Sums of squares for a spin-½ chain with XXZ, YYX and XZ terms

Each site n ∈ ℤ has a spin ½, with Pauli matrices Xₙ, Yₙ, Zₙ, and

H = Σₙ [−XₙXₙ₊₁Zₙ₊₂ − 0.5 YₙYₙ₊₁Xₙ₊₂ + 2 XₙZₙ₊₁].

Bound the ground-state energy per site, e, by writing H as a constant plus squares.

Bounds are rounded outwards (lower ones down, upper ones up). Gaps come from the printed numbers.

Term by term, e ≥ −3.5. Anticommuting terms do better, with a term shared among its translates where that helps: (X₁Z₂ − X₂X₃Z₄ + X₂Z₃)² = 3 and (−(1/6)Y₁Y₂X₃ − (1/6)Y₂Y₃X₄ − (1/6)Y₃Y₄X₅)² = 1/12, so e ≥ −√3 − √(1/12) ≥ −2.021.

A square A†A has a nonnegative mean, and a Pauli string's lies in [−1, 1]. Write ≃ for equality once summed over translates.
A = 6 + 4X₁Z₂ + 3X₂Z₃ − 2X₁X₂Z₃ − 3X₂X₃Z₄ has A†A = 74 − 12X₁ + 48X₁Z₂ + 36X₂Z₃ − 24X₁X₂Z₃ − 36X₂X₃Z₄ ≃ 74 − 12X₁ + 84X₁Z₂ − 60X₁X₂Z₃.
B = 10 + 6X₁Z₂ + 8X₂Z₃ − 4X₂X₃Z₄ + 3iX₂Y₃Z₄ has B†B = 225 + 24Z₃ + 120X₁Z₂ + 160X₂Z₃ + 48X₃Z₄ − 80X₂X₃Z₄ − 36X₁Y₂Y₃Z₄ ≃ 225 + 24Z₁ + 328X₁Z₂ − 80X₁X₂Z₃ − 36X₁Y₂Y₃Z₄.
C = 10 + X₂ + 6X₁Z₂ − 4X₂X₃Z₄ − 2iX₂Y₃Z₄ − 6Y₂Y₃X₄ has C†C = 193 + 20X₂ − 16Z₃ + 120X₁Z₂ − 8X₃Z₄ − 80X₂X₃Z₄ − 120Y₂Y₃X₄ + 24X₁Y₂Y₃Z₄ ≃ 193 + 20X₁ − 16Z₁ + 112X₁Z₂ − 80X₁X₂Z₃ − 120Y₁Y₂X₃ + 24X₁Y₂Y₃Z₄.
The summand of H is then ≃ 0.0074 A†A + 0.00278 B†B + 0.00417 C†C − 1.97791 + 0.0054 X₁ − 0.00048 X₁Z₂ + 0.0004 Y₁Y₂X₃, so e ≥ −1.97791 − 0.0054 − 0.00048 − 0.0004 = −1.98419.

Matrix-product states of bond dimension χ give e ≤ −1.582 (χ = 2), −1.625 (χ = 4), −1.636 (χ = 8), −1.638 (χ = 16) and −1.639 (χ = 32). From its unrounded means, the best has ⟨A†A⟩ = 11.8, ⟨B†B⟩ = 18.3 and ⟨C†C⟩ = 48.4. With their weights these contribute 0.087 + 0.051 + 0.202 = 0.340 to its excess of about 0.345 over −1.98419, and the leftover strings the rest. The best product state found has −1.364, which puts the correlation energy at about 0.275. Gaps to −1.639 below are fractions of that.

A semidefinite program finds the best squares built from all strings, of limited length, in a window of sites, with leftover terms of H bounded by their size:

most factors | most sites spanned | window | strings | e ≥ | gap | time
1 | 1 | 4 | 13 | −3.5 | 677% | 0.02 s
1 | 1 | 12 | 37 | −3.5 | 677% | 0.03 s
2 | 2 | 4 | 40 | −1.901 | 95% | 0.04 s
2 | 2 | 10 | 112 | −1.849 | 76% | 0.4 s
2 | 3 | 6 | 100 | −1.750 | 40% | 0.2 s
3 | 3 | 4 | 112 | −1.791 | 55% | 0.2 s
3 | 3 | 6 | 208 | −1.683 | 16% | 2 s
2 | 3 | 10 | 184 | −1.740 | 37% | 2 s

So −1.683 ≤ e ≤ −1.639. The lower bound comes from the row (3, 3, 6), by a separate certificate that is not printed. The row (2, 3, 6) falls from −1.750 to −1.790 when the squares may not use Zₙ anywhere, −1.778 without XₙXₙ₊₁, −1.778 without Xₙ, −1.769 without Yₙ, −1.768 without XₙZₙ₊₂, −1.766 without YₙXₙ₊₁, −1.764 without ZₙYₙ₊₁ and −1.762 without YₙZₙ₊₁. Other strings, which it uses no more than these, were not tested.

uncertified mean | best row's optimum | trial state
XₙXₙ₊₁Zₙ₊₂ | 0.267 | 0.258
YₙYₙ₊₁Xₙ₊₂ | 0.423 | 0.364
XₙZₙ₊₁ | −0.602 | −0.600
Xₙ | −0.266 | −0.304
Zₙ | 0.130 | 0.185
XₙYₙ₊₁Yₙ₊₂Zₙ₊₃ | −0.189 | −0.172